Bounds on ground-state properties from bounds on energies: [HC≡C···H···CN]⁻ with H1 1.06 Å from C2 and 2.35 Å from C5 (singlet), in the valence orbitals of 6-31G

The reacting complex [HC≡C···H···CN]⁻, with H1 1.06 Å from C2 and 2.35 Å from C5, in a straight line. Its nuclei are fixed at these points, in Å:
H1 0 0 −0.568
C2 0 0 −1.628
C3 0 0 −2.821
H4 0 0 −3.871
C5 0 0 1.782
N 0 0 2.92
We keep 20 electrons in 18 localized RHF/6-31G valence orbitals, freeze 8 core electrons and leave out everything beyond the span of the intrinsic atomic orbitals (built on a minimal ANO-RCC basis). Filled in Hartree–Fock: 1 = σ(H1–C2), 2 = σ(C2–C3), 3 = πx(C2–C3), 4 = πy(C2–C3), 5 = σ(C3–H4), 6 = sp(C5), 7 = σ(C5–N), 8 = πx(C5–N), 9 = πy(C5–N), 10 = sp(N). Empty: 11 = σ*(H1–C2), 12 = σ*(C2–C3), 13 = πx*(C2–C3), 14 = πy*(C2–C3), 15 = σ*(C3–H4), 16 = σ*(C5–N), 17 = πx*(C5–N), 18 = πy*(C5–N).

H is the Hamiltonian in these orbitals, defined by its integrals rounded to doubles, and E₀ is its lowest singlet energy, in this finite basis and not the continuum. Energies are in millihartree, measured from the Hartree–Fock energy, rounded to −169.05075 hartree. Hartree–Fock means the solution that our iterations reach, which need not be the lowest. Bounds are proved, rounding errors included, and other numbers are only computed. The bounds are rounded outwards, and the windows between them come from the printed numbers. A solve can stop short of its optimum, usually by under 0.1 millihartree, so two solves of the same program can differ slightly.

A lower bound L comes from a semidefinite program that writes H − L as a sum of squares, plus terms that vanish at this electron number and spin. The P, Q and G conditions supply the squares O†O in which O is a sum of terms a_p a_q (P), of terms a†_p a†_q (Q), or of terms a†_p a_q and a constant (G). The T2′ condition supplies (C + u)†(C + u) + (C + v)(C + v)†, whose three-body parts cancel. Here C is a sum of cubic terms a†_p a_q a_r, and u and v are sums of single annihilators. We use the doublet part of T2′, in which C has spin ½ and is a sum of terms E_pq a_r, where E_pq = a†_p↑ a_q↑ + a†_p↓ a_q↓. The dual program minimizes the energy over one- and two-electron density matrices that give the vanishing terms a zero mean and no allowed square a negative one. No real state need have these relaxed density matrices.

An upper bound comes from a trial state, for which we try two or more choices of orbitals and starting point, suggested by a rough solve with T2′, and keep the most promising. Apart from the bound, we compute the state's second-order perturbation correction, from a random sample of its terms if there are too many to sum. After the rough solve, each solve starts near the trial state's density matrices or from an earlier solution, so a relaxed value that hardly affects the lower bound can stay too close to the trial state's.

A selected-CI trial state of about 500,000 determinants in localized orbitals gives E₀ ≤ −264.10, and second-order perturbation theory would lower its energy by 0.04. P, Q and G give E₀ ≥ −311.45, so the window between the bounds is 47.35 wide. Adding T2′ gives E₀ ≥ −266.17, a window of 2.07.

To bound the mean of an observable A, let E(λ) be the lowest singlet energy of H + λ(A − m), where m is the trial state's mean, rounded. Every lowest singlet of H has E(λ) ≤ E₀ + λ(⟨A⟩ − m), and E₀ ≤ U = −264.10. So a lower bound L on E(λ) gives ⟨A⟩ ≥ m − (U − L)/λ if λ > 0, and ⟨A⟩ ≤ m + (U − L)/|λ| if λ < 0.

If the window is W at λ = 0 and L falls by χλ²/2, the best |λ| is √(2W/χ), which bounds ⟨A⟩ to within √(2Wχ). We estimate χ as 2σ²/Δ, where σ² is the squared norm of (A − m)ψ and Δ is its mean excitation energy, both within the determinants of the trial state ψ. Each solve also gives the relaxed mean of A, and so that of H itself, which is L − λ(relaxed mean of A − m). At the best λ this equals U. So we raise |λ| if it lies below U, and lower |λ| if it lies above. For each sign we stop when it is near U, when the relaxed mean of A is nearly at the end of its range, or after four tries.

Observable 1 is the bond order, half the occupation of σ(H1–C2) minus half that of σ*(H1–C2). Its mean is 1.000 in Hartree–Fock and m = 0.981 in the trial state. The relaxed density matrices give 0.971 with P, Q and G, and 0.980 with T2′. Here σ² = 0.030 and Δ = 1900, so χ ≈ 3.2×10⁻⁵.

With P, Q and G, W ≈ 47, so we start at |λ| = 1700 and expect ±0.055.
λ | relaxed mean of A | E(λ) ≥ | ⟨A⟩ | relaxed mean of H − U
1700 | −0.915 | −1814.35 | ≥ m − 1550.25/1700 ≥ 0.069 | 1673
230 | 0.957 | −315.19 | ≥ m − 51.09/230 ≥ 0.758 | −46
590 | 0.871 | −334.75 | ≥ m − 70.65/590 ≥ 0.861 | −6
−1700 | 0.994 | −321.82 | ≤ m + 57.72/1700 ≤ 1.015 | −36
−3700 | 0.998 | −352.18 | ≤ m + 88.08/3700 ≤ 1.005 | −25
−5800 | 0.9987 | −388.29 | ≤ m + 124.19/5800 ≤ 1.003 | −22
So 0.861 ≤ ⟨A⟩ ≤ 1.003. The upper end is no news, as A ≤ 1 in any state.

With T2′, W ≈ 2.1, so we start at |λ| = 360 and expect ±0.012.
λ | relaxed mean of A | E(λ) ≥ | ⟨A⟩ | relaxed mean of H − U
360 | 0.9549 | −269.84 | ≥ m − 5.74/360 ≥ 0.965 | 3.7
210 | 0.970 | −267.18 | ≥ m − 3.08/210 ≥ 0.966 | −0.8
250 | 0.9668 | −267.68 | ≥ m − 3.58/250 ≥ 0.966 | 0.0
−360 | 0.9887 | −267.67 | ≤ m + 3.57/360 ≤ 0.991 | −0.8
−470 | 0.9901 | −268.59 | ≤ m + 4.49/470 ≤ 0.991 | −0.2
So 0.966 ≤ ⟨A⟩ ≤ 0.991.

Observable 2 is the occupation of πx(C2–C3). Its mean is 2.000 in Hartree–Fock and m = 1.933 in the trial state. The relaxed density matrices give 1.920 with P, Q and G, and 1.931 with T2′. Here σ² = 0.10 and Δ = 1100, so χ ≈ 1.8×10⁻⁴.

With P, Q and G, W ≈ 47, so we start at |λ| = 720 and expect ±0.13.
λ | relaxed mean of A | E(λ) ≥ | ⟨A⟩ | relaxed mean of H − U
720 | 0.063 | −974.82 | ≥ m − 710.72/720 ≥ 0.945 | 636
170 | 1.842 | −318.81 | ≥ m − 54.71/170 ≥ 1.611 | −39
300 | 1.564 | −344.07 | ≥ m − 79.97/300 ≥ 1.666 | 31
260 | 1.700 | −332.28 | ≥ m − 68.18/260 ≥ 1.670 | −8
−720 | 1.978 | −330.97 | ≤ m + 66.87/720 ≤ 2.026 | −34
−1500 | 1.989 | −371.29 | ≤ m + 107.19/1500 ≤ 2.005 | −23
−2200 | 1.993 | −412.13 | ≤ m + 148.03/2200 ≤ 2.001 | −16
−2700 | 1.995 | −442.63 | ≤ m + 178.53/2700 ≤ 2.000 | −11
So 1.670 ≤ ⟨A⟩ ≤ 2.000. The upper end is no news, as A ≤ 2 in any state.

With T2′, W ≈ 2.1, so we start at |λ| = 150 and expect ±0.027.
λ | relaxed mean of A | E(λ) ≥ | ⟨A⟩ | relaxed mean of H − U
150 | 1.876 | −269.70 | ≥ m − 5.60/150 ≥ 1.895 | 3.0
94 | 1.905 | −267.38 | ≥ m − 3.28/94 ≥ 1.898 | −0.6
110 | 1.898 | −267.89 | ≥ m − 3.79/110 ≥ 1.898 | 0.1
−150 | 1.954 | −267.72 | ≤ m + 3.62/150 ≤ 1.958 | −0.5
−180 | 1.957 | −268.38 | ≤ m + 4.28/180 ≤ 1.957 | 0.0
So 1.898 ≤ ⟨A⟩ ≤ 1.957.

Observable 3 is the kinetic energy of the electrons that aren't frozen, in hartree. Its mean is 28.985 in Hartree–Fock and m = 29.303 in the trial state. The relaxed density matrices give 29.383 with P, Q and G, and 29.311 with T2′. Here σ² = 4.2 and Δ = 1500, so χ ≈ 0.0056.

With P, Q and G, W ≈ 47, so we start at |λ| = 130 and expect ±0.73.
λ | relaxed mean of A | E(λ) ≥ | ⟨A⟩ | relaxed mean of H − U
130 | 28.674 | −350.41 | ≥ m − 86.31/130 ≥ 28.639 | −5
−130 | 30.497 | −388.21 | ≤ m + 124.11/130 ≤ 30.258 | 31
−98 | 30.167 | −355.37 | ≤ m + 91.27/98 ≤ 30.235 | −7
So 28.639 ≤ ⟨A⟩ ≤ 30.235.

With T2′, W ≈ 2.1, so we start at |λ| = 27 and expect ±0.15.
λ | relaxed mean of A | E(λ) ≥ | ⟨A⟩ | relaxed mean of H − U
27 | 29.143 | −268.25 | ≥ m − 4.15/27 ≥ 29.149 | 0.2
−27 | 29.496 | −268.84 | ≤ m + 4.74/27 ≤ 29.479 | 0.5
So 29.149 ≤ ⟨A⟩ ≤ 29.479.

Observable 4 is the product S·S′ of the spins in the orbitals (σ(C3–H4) ± σ*(C3–H4))/√2, which lie mostly at the bond's two ends. Its mean is −0.375 in Hartree–Fock and m = −0.435 in the trial state. The relaxed density matrices give −0.447 with P, Q and G, and −0.435 with T2′. Here σ² = 0.14 and Δ = 2000, so χ ≈ 1.4×10⁻⁴.

With P, Q and G, W ≈ 47, so we start at |λ| = 820 and expect ±0.11.
λ | relaxed mean of A | E(λ) ≥ | ⟨A⟩ | relaxed mean of H − U
820 | −0.545 | −363.10 | ≥ m − 99.00/820 ≥ −0.556 | −9
−820 | −0.286 | −367.36 | ≤ m + 103.26/820 ≤ −0.309 | 19
−680 | −0.309 | −348.15 | ≤ m + 84.05/680 ≤ −0.311 | 2
So −0.556 ≤ ⟨A⟩ ≤ −0.311.

With T2′, W ≈ 2.1, so we start at |λ| = 170 and expect ±0.024.
λ | relaxed mean of A | E(λ) ≥ | ⟨A⟩ | relaxed mean of H − U
170 | −0.459 | −268.23 | ≥ m − 4.13/170 ≥ −0.460 | 0.0
−170 | −0.409 | −268.27 | ≤ m + 4.17/170 ≤ −0.410 | 0.2
So −0.460 ≤ ⟨A⟩ ≤ −0.410.

Observable 5 is the number of electrons in the orbitals that Hartree–Fock leaves empty. Its mean is 0.000 in Hartree–Fock and m = 0.330 in the trial state. The relaxed density matrices give 0.439 with P, Q and G, and 0.340 with T2′. Here σ² = 0.66 and Δ = 1600, so χ ≈ 8.2×10⁻⁴.

With P, Q and G, W ≈ 47, so we start at |λ| = 340 and expect ±0.28.
λ | relaxed mean of A | E(λ) ≥ | ⟨A⟩ | relaxed mean of H − U
340 | 0.185 | −327.87 | ≥ m − 63.77/340 ≥ 0.142 | −14
410 | 0.162 | −338.85 | ≥ m − 74.75/410 ≥ 0.147 | −6
−340 | 3.350 | −621.73 | ≤ m + 357.63/340 ≤ 1.382 | 669
−76 | 0.584 | −324.89 | ≤ m + 60.79/76 ≤ 1.130 | −41
−150 | 0.816 | −351.36 | ≤ m + 87.26/150 ≤ 0.912 | −14
−180 | 0.959 | −367.99 | ≤ m + 103.89/180 ≤ 0.908 | 9
So 0.147 ≤ ⟨A⟩ ≤ 0.908.

With T2′, W ≈ 2.1, so we start at |λ| = 72 and expect ±0.059.
λ | relaxed mean of A | E(λ) ≥ | ⟨A⟩ | relaxed mean of H − U
72 | 0.275 | −267.94 | ≥ m − 3.84/72 ≥ 0.276 | 0.1
−72 | 0.437 | −270.02 | ≤ m + 5.92/72 ≤ 0.413 | 1.8
−51 | 0.404 | −268.13 | ≤ m + 4.03/51 ≤ 0.410 | −0.3
So 0.276 ≤ ⟨A⟩ ≤ 0.410.

Observable 6 is the dipole moment along z, about the origin, in atomic units, with the nuclei and any core included. Its mean is −3.633 in Hartree–Fock and m = −3.575 in the trial state. The relaxed density matrices give −3.187 with P, Q and G, and −3.565 with T2′. Here σ² = 11 and Δ = 840, so χ ≈ 0.026.

With P, Q and G, W ≈ 47, so we start at |λ| = 60 and expect ±1.6.
λ | relaxed mean of A | E(λ) ≥ | ⟨A⟩ | relaxed mean of H − U
60 | −5.906 | −364.94 | ≥ m − 100.84/60 ≥ −5.256 | 39
43 | −4.952 | −334.19 | ≥ m − 70.09/43 ≥ −5.205 | −11
47 | −5.132 | −340.06 | ≥ m − 75.96/47 ≥ −5.192 | −3
−60 | 2.545 | −463.70 | ≤ m + 199.60/60 ≤ −0.248 | 168
−26 | −1.776 | −337.91 | ≤ m + 73.81/26 ≤ −0.736 | −27
−35 | −0.974 | −357.54 | ≤ m + 93.44/35 ≤ −0.905 | −2
So −5.192 ≤ ⟨A⟩ ≤ −0.905.

With T2′, W ≈ 2.1, so we start at |λ| = 13 and expect ±0.33.
λ | relaxed mean of A | E(λ) ≥ | ⟨A⟩ | relaxed mean of H − U
13 | −3.960 | −268.62 | ≥ m − 4.52/13 ≥ −3.923 | 0.5
−13 | −3.161 | −268.81 | ≤ m + 4.71/13 ≤ −3.212 | 0.7
−11 | −3.223 | −268.04 | ≤ m + 3.94/11 ≤ −3.216 | −0.1
So −3.923 ≤ ⟨A⟩ ≤ −3.216.